Weighted clusters for the spin-1/2 ring-exchange model on the trellis lattice with the diagonals of its squares, J = (1, 1, 1, 1), K = 0.1

Spins 1/2 sit on the infinite trellis lattice with the diagonals of its squares. Its 2D cell has two sites (A1, A2), and A1(1,0) is A1 shifted by (1,0) cells. Each cell's seven bonds form four symmetry classes:
class 1, J₁ = 1: A1–A1(1,0), A2–A2(1,0) (making chains)
class 2, J₂ = 1: A1–A2(0,−1), A1–A2(1,−1) (making chains)
class 3, J₃ = 1: A1–A2 (making dimers)
class 4, J₄ = 1: A1–A2(1,0), A1–A2(−1,0) (diagonals, making chains)
H = Σ J Sᵢ·Sⱼ + K Σ R counts each bond once, with K = 0.1 and ħ = 1. Each cell has a term R on the rings A1–A1(1,0)–A1(2,0)–A2(1,0) and A1–A2(−1,0)–A2–A2(1,0). It is the cyclic permutation of the four spins plus its inverse. Bound the ground-state energy per site, e.

Bounds are rounded outwards (lower ones down, upper ones up). Unless stated otherwise, gaps and percentages come from the printed numbers.

Let c₁, c₂, c₃, c₄ be the means of ⟨S·S⟩ over each class and r that of ⟨R⟩ over the rings. Then e = c₁ + c₂ + 0.5 c₃ + c₄ + 0.1 r. One bond has S·S = −3/4, 1/4 at total spin 0, 1, with levels −0.75, 0.25. R lies between −2 and 2. Term by term, e ≥ −(7/2) × 0.75 − 0.2 = −2.8250.

Any state bounds e from above. These repeat a unit along the given cell vectors, perhaps with commuting or disjoint gates on top, so that interval arithmetic can evaluate them on the infinite lattice.
optimized unit | repeated by | e ≤
22 unentangled spins | (5,1) (1,−2) | −0.3902
one 16-site cluster | (3,1) (2,−2) | −0.5659
one 16-site cluster joined by three 4-site gates | (3,1) (2,−2) | −0.6061

For Anderson's cluster bound, spread one cell's total couplings, 2 for c₁, 2 for c₂, 1 for c₃, 2 for c₄ and 0.2 for r, over the matching terms in a cluster, to make an operator W. Averaged over its symmetry copies, ⟨W⟩ = 2e in the ground state, so e ≥ λ/2 for its lowest eigenvalue λ. The weights can be tuned, and other terms added with weights that cancel over equivalent places, since neither changes that average. These are six of 49 clusters tried with tuned weights, each the best trade-off of bound and simplicity in its size range, except V, picked as a weaker contrast:
I, a triangle with four of its eleven neighbours: A1, A1(−1,0), A2(0,−1), A2, A2(−1,0), A2(1,0), A2(−2,0)
II, a triangle with six of its ten neighbours: A1, A2, A2(1,0), A1(1,0), A1(0,1), A2(−1,0), A1(−1,1), A1(−1,0), A1(2,0)
III, A1 with four of its seven neighbours and six further sites: A1, A2(0,−1), A2(1,−1), A1(1,0), A1(−1,0), A1(0,−1), A1(1,−1), A2(−1,−1), A2(2,−1), A1(−1,−1), A1(2,−1)
IV, A1 with its seven neighbours and four further sites: A1, A2, A1(1,0), A1(−1,0), A2(1,0), A2(−1,0), A2(0,−1), A2(1,−1), A1(0,1), A1(−1,1), A1(2,0), A1(−2,0)
V, a class-1 bond with its nine neighbours and two further sites: A1, A1(1,0), A2(1,−1), A2, A2(1,0), A2(0,−1), A2(2,−1), A1(−1,0), A1(2,0), A2(−1,0), A2(2,0), A1(−1,−1), A1(3,−1)
VI, a tetrahedron with its ten neighbours and two further sites: A1, A2, A1(1,0), A2(1,0), A1(0,1), A2(1,−1), A2(0,1), A1(1,−1), A2(0,−1), A1(1,1), A1(−1,1), A2(2,−1), A1(−1,0), A2(−1,0), A1(2,0), A2(2,0)

The table has certified lower bounds on e, with the number of free weights in brackets. The gap is from a row's best bound to the best trial state's energy, relative to 0.6311, that state's depth below the infinite-temperature energy 0.025.
cluster | sites | bonds by class | equal weights | tuned weights | added pair terms | added four-site terms | gap | seconds
I | 7 | 4+2+2+4 | −0.9105 | −0.8102 (3) | none free | −0.7995 (4) | 31% | <0.1
II | 9 | 6+4+3+5 | −0.8511 | −0.7358 (16) | −0.7256 (26) | not run | 19% | 0.5
III | 11 | 8+6+4+6 | −0.8392 | −0.7184 (10) | −0.7119 (18) | not run | 17% | 0.9
IV | 12 | 8+8+3+6 | −0.8572 | −0.7124 (12) | −0.7086 (22) | not run | 16% | 2
V | 13 | 8+6+4+8 | −0.8459 | −0.7181 (11) | −0.7105 (24) | not run | 17% | 3
VI | 16 | 10+12+6+10 | −0.7723 | −0.6997 (9) | −0.6940 (17) | not run | 14% | 21
On VI, tuned weights close 44% of the gap from −0.7723 and added pair terms 3.4%. The 12 sites of IV beat the 13 of V by 0.0019.

Number the sites of VI from 1 to 16. Each row's terms share its weight evenly.
for | terms | equal weight | mean in a ground state of that W | tuned weight
c₁ | 1–3, 2–4 | 0.4 | 0.073 | 0.64
c₁ | 1–13, 2–14, 3–15, 4–16 | 0.8 | 0.135 | 0.905
c₁ | 5–10, 5–11, 6–9, 6–12 | 0.8 | 0.152 | 0.455
c₂ | 1–6, 2–5, 3–6, 4–5 | 2/3 | −0.333 | 0.901
c₂ | 1–9, 2–11, 3–12, 4–10 | 2/3 | −0.216 | 0.927
c₂ | 9–13, 10–16, 11–14, 12–15 | 2/3 | −0.422 | 0.172
c₃ | 1–2, 3–4 | 1/3 | −0.110 | 0.863
c₃ | 5–7, 6–8 | 1/3 | −0.243 | 0.059
c₃ | 13–14, 15–16 | 1/3 | −0.313 | 0.078
c₄ | 1–4, 2–3 | 0.4 | −0.341 | 0.943
c₄ | 1–14, 2–13, 3–16, 4–15 | 0.8 | −0.366 | 0.925
c₄ | 7–10, 7–11, 8–9, 8–12 | 0.8 | −0.416 | 0.132
r | 1–3–15–4, 1–14–2–4, 3–2–4–16, 13–1–3–2 | 2/15 | −0.833 | 0.189
r | 8–9–6–12, 11–5–10–7 | 1/15 | −0.904 | 0.011
Equal weights let c₂ be −0.422 on 9–13 but −0.216 on the equivalent 1–9. Tuning gives these two terms the weights 0.043 and 0.23, and both means become −0.243 in a mixture of the tuned W's lowest states. For total Sᶻ = 0, 1, 2, 3, 4, W's lowest levels are −1.3995, −1.3992, −1.3690, −1.3009, −1.2111, and no other sector goes below the least of them. With these rounded weights, interval Cholesky factorization proves W ≥ −1.3995, so e ≥ −0.6998. The table's −0.6997 comes from a separate certificate, with the weights tuned to seven decimals.

That optimum still tells apart operators that the lattice makes equivalent. Added terms equalize the sets (a), (b) and (c) in turn, each the best of up to four tried, using six of the eight further free weights.
set | added terms | mean just before its turn | weight
(a) | S·S on 1–5, 2–6, 3–5, 4–6 | 0.154 | 0.097
(a) | S·S on 1–8, 2–7, 3–8, 4–7 | 0.120 | −0.167
(a) | S·S on 1–11, 2–9, 3–10, 4–12 | 0.115 | −0.174
(a) | S·S on 9–14, 10–15, 11–13, 12–16 | 0.177 | 0.244
(b) | S·S on 1–10, 2–12, 3–11, 4–9 | 0.173 | −0.129
(b) | S·S on 5–13, 5–15, 6–14, 6–16 | 0.199 | 0.151
(b) | S·S on 7–14, 7–16, 8–13, 8–15 | 0.179 | −0.022
(c) | S·S on 1–15, 2–16, 3–13, 4–14 | 0.174 | −0.098
(c) | S·S on 9–12, 10–11 | 0.211 | 0.098
The 14 earlier weights are now 0.8, 0.839, 0.361, 0.99, 0.88, 0.13, 0.879, 0.004, 0.117, 0.96, 0.941, 0.099, 0.188, 0.012. With this rounding, W ≥ −1.3887, so e ≥ −0.6944, a gain of 0.0054. With unrounded weights, the three steps bring 58%, 21% and 21% of the gain. The table's −0.6940 comes from a separate certificate, with all 17 free weights tuned to seven decimals.

The best lower bound is the table's entry for VI with added pair terms, whose certificate isn't printed. So −0.6940 ≤ e ≤ −0.6061, which is 0.2159 to 0.3038 below the unentangled state's −0.3902. Diagonalizing 18 sites with periods (4,−1) (1,2) gives an uncertified −0.6785.
uncertified mean | optimum of cluster VI | best trial state | difference × coefficient in e
c₁ | 0.0447 | 0.1421 | 0.0974
c₂ | −0.2460 | −0.2134 | 0.0326
c₃ | −0.0961 | −0.1695 | −0.0367
c₄ | −0.3762 | −0.3817 | −0.0055
r | −0.6846 | −0.6848 | −0.00002
The last column adds up to 0.0878, which differs from cluster VI's gap of 0.0879 owing to rounding.

Retuning cluster IV, without added terms, at other values of K gives these bounds, beside some of its uncertified means:
K | e ≥ | r
−0.5 | −1.0811 | 1.07
−0.3 | −0.8787 | 0.94
−0.1 | −0.7148 | 0.60
0.3 | −0.9237 | −1.30
0.5 | −1.1976 | −1.42
0.9 | −1.7793 | −1.48
Used as a trial state at another K, the original ground state has energy e + (r)(K − 0.1), which can't be below that row's bound. Since e ≤ −0.6061, K = 0.9 gives r ≥ (−1.7793 + 0.6061)/0.8 ≥ −1.467 and K = −0.1 gives r ≤ (−0.7148 + 0.6061)/(−0.2) ≤ 0.544.